XY network of six spins with a staggered mode

With Pauli matrices X, Y, Z, and no cut-off on the quanta, whose energy is the unit,
H = h + a†a + gV(a + a†), g = 0.2,
h = −0.25(X₁X₂ + Y₁Y₂ + X₂X₃ + Y₂Y₃ + X₂X₄ + Y₂Y₄ + X₂X₅ + Y₂Y₅ + X₂X₆ + Y₂Y₆ + X₃X₄ + Y₃Y₄ + X₄X₅ + Y₄Y₅),
V = Z₁ − Z₂ + Z₃ + Z₄ + Z₅ + Z₆.
Enclose the lowest energy E.

Bounds are rounded outwards (lower ones down, upper ones up). Gaps come from the printed numbers.

h has the lowest level −2.143. With |A|² = A†A, dropping |a + gV|² leaves h − 0.04V² ≥ −2.359, where
V² = 6 − 2(Z₁Z₂ − Z₁Z₃ − Z₁Z₄ − Z₁Z₅ − Z₁Z₆ + Z₂Z₃ + Z₂Z₄ + Z₂Z₅ + Z₂Z₆ − Z₃Z₄ − Z₃Z₅ − Z₃Z₆ − Z₄Z₅ − Z₄Z₆ − Z₅Z₆).
The bound ignores the commutators
C = [h, V] = −i(X₁Y₂ − Y₁X₂ − X₂Y₃ + Y₂X₃ − X₂Y₄ + Y₂X₄ − X₂Y₅ + Y₂X₅ − X₂Y₆ + Y₂X₆),
D = [V, C] = 4(X₁X₂ + Y₁Y₂ + X₂X₃ + Y₂Y₃ + X₂X₄ + Y₂Y₄ + X₂X₅ + Y₂Y₅ + X₂X₆ + Y₂Y₆),
C†C = 10 − 2(Z₁Z₂ − X₁X₃ − Y₁Y₃ − X₁X₄ − Y₁Y₄ − X₁X₅ − Y₁Y₅ − X₁X₆ − Y₁Y₆ + Z₂Z₃ + Z₂Z₄ + Z₂Z₅ + Z₂Z₆ − X₃X₄ − Y₃Y₄ − X₃X₅ − Y₃Y₅ − X₃X₆ − Y₃Y₆ − X₄X₅ − Y₄Y₅ − X₄X₆ − Y₄Y₆ − X₅X₆ − Y₅Y₆).

Eigenstates have ⟨[H, Va]⟩ = ⟨(C − V)a − gV²⟩ = 0. Adding cg times this and its adjoint turns the square into |a + g(1 − c)V − gcC|², and leaves h − g²[(1 + c²)V² − c(1 − c)D + c²C†C]. Its lowest level, a lower bound on E for any c, is at least −2.322 at c = 0.05, −2.299 at 0.1, −2.287 at 0.15, −2.288 at 0.2 and −2.300 at 0.25 (near the best of eleven values tried, 20 ms in all). For c = 0.15 the operator is
h − 0.0409V² + 0.0051D − 0.0009C†C = −0.2544 − 0.2296(X₁X₂ + Y₁Y₂ + X₂X₃ + Y₂Y₃ + X₂X₄ + Y₂Y₄ + X₂X₅ + Y₂Y₅ + X₂X₆ + Y₂Y₆) + 0.0836(Z₁Z₂ + Z₂Z₃ + Z₂Z₄ + Z₂Z₅ + Z₂Z₆) − 0.0018(X₁X₃ + Y₁Y₃ + X₁X₄ + Y₁Y₄ + X₁X₅ + Y₁Y₅ + X₁X₆ + Y₁Y₆ + X₃X₅ + Y₃Y₅ + X₃X₆ + Y₃Y₆ + X₄X₆ + Y₄Y₆ + X₅X₆ + Y₅Y₆) − 0.0818(Z₁Z₃ + Z₁Z₄ + Z₁Z₅ + Z₁Z₆ + Z₃Z₄ + Z₃Z₅ + Z₃Z₆ + Z₄Z₅ + Z₄Z₆ + Z₅Z₆) − 0.2518(X₃X₄ + Y₃Y₄ + X₄X₅ + Y₄Y₅).

The adiabatic bound works with the coordinate q = (a + a†)/2 instead. The zero-point energy of an oscillator of frequency κ gives a†a ≥ (1 − κ²)q² − (1 − κ)/2, and what is left can be minimized at each q. The lowest level of h + 0.4qV is concave in q, so it lies above its chords, and its slope is at most 2.4 in size. At q = 0, ±0.2, …, ±1.4 it is at least −2.143, −2.174, −2.359, −2.561, −2.781, −3.087, −3.486, −3.898. With κ = 0.35 the worst piece is −1.901 − 1.1q + 0.8775q² − 0.325, at q ≈ 0.627, so E ≥ −2.571. A finer grid gives −2.570 at κ = 0.35, and a coherent state at q = 0.5 gives E ≤ −2.207.

Ritz gives −2.189 with 1 quantum, −2.236 with 2 and −2.24841 with 4. From below, E ≥ x if every 64×64 pivot Fₙ = h + n − x − (n + 1)g²VFₙ₊₁⁻¹V is positive, where a completed square shows Fₙ ≥ n/2 for large n. With that and Ritz at 17 quanta, E is in [−2.2486434, −2.2486433] (80 ms). Relative to the shift from h's level (≈ 0.106) the gaps are 104% (square), 36% (commutator) and 303% (adiabatic).

uncertified means | h | V² | D | C†C
lowest level at c = 0 | −1.97 | 9.69 | 21.13 | 29.87
at c = 0.15 | −1.96 | 9.89 | 20.93 | 29.71
Ritz state, with ⟨a†a⟩ ≈ 0.26 | −1.93 | 9.97 | 20.40 | 29.72

As g varies, with the lower bounds on the left:
g | square | commutator (c) | adiabatic (κ) | E | coherent state
0.05 | −2.153 | −2.148 (0.2) | −2.168 (0.95) | [−2.146, −2.145] | −2.142
0.1 | −2.183 | −2.161 (0.2) | −2.241 (0.82) | [−2.153, −2.152] | −2.142
0.15 | −2.233 | −2.184 (0.2) | −2.376 (0.65) | [−2.167, −2.166] | −2.142
0.2 | −2.359 | −2.287 (0.15) | −2.570 (0.35) | [−2.249, −2.248] | −2.207
0.3 | −3.676 | −3.629 (0.1) | −4.026 (0.1) | [−3.568, −3.567] | −3.545
0.4 | −6.013 | −5.980 (0.05) | −6.419 (0.05) | [−5.938, −5.937] | −5.928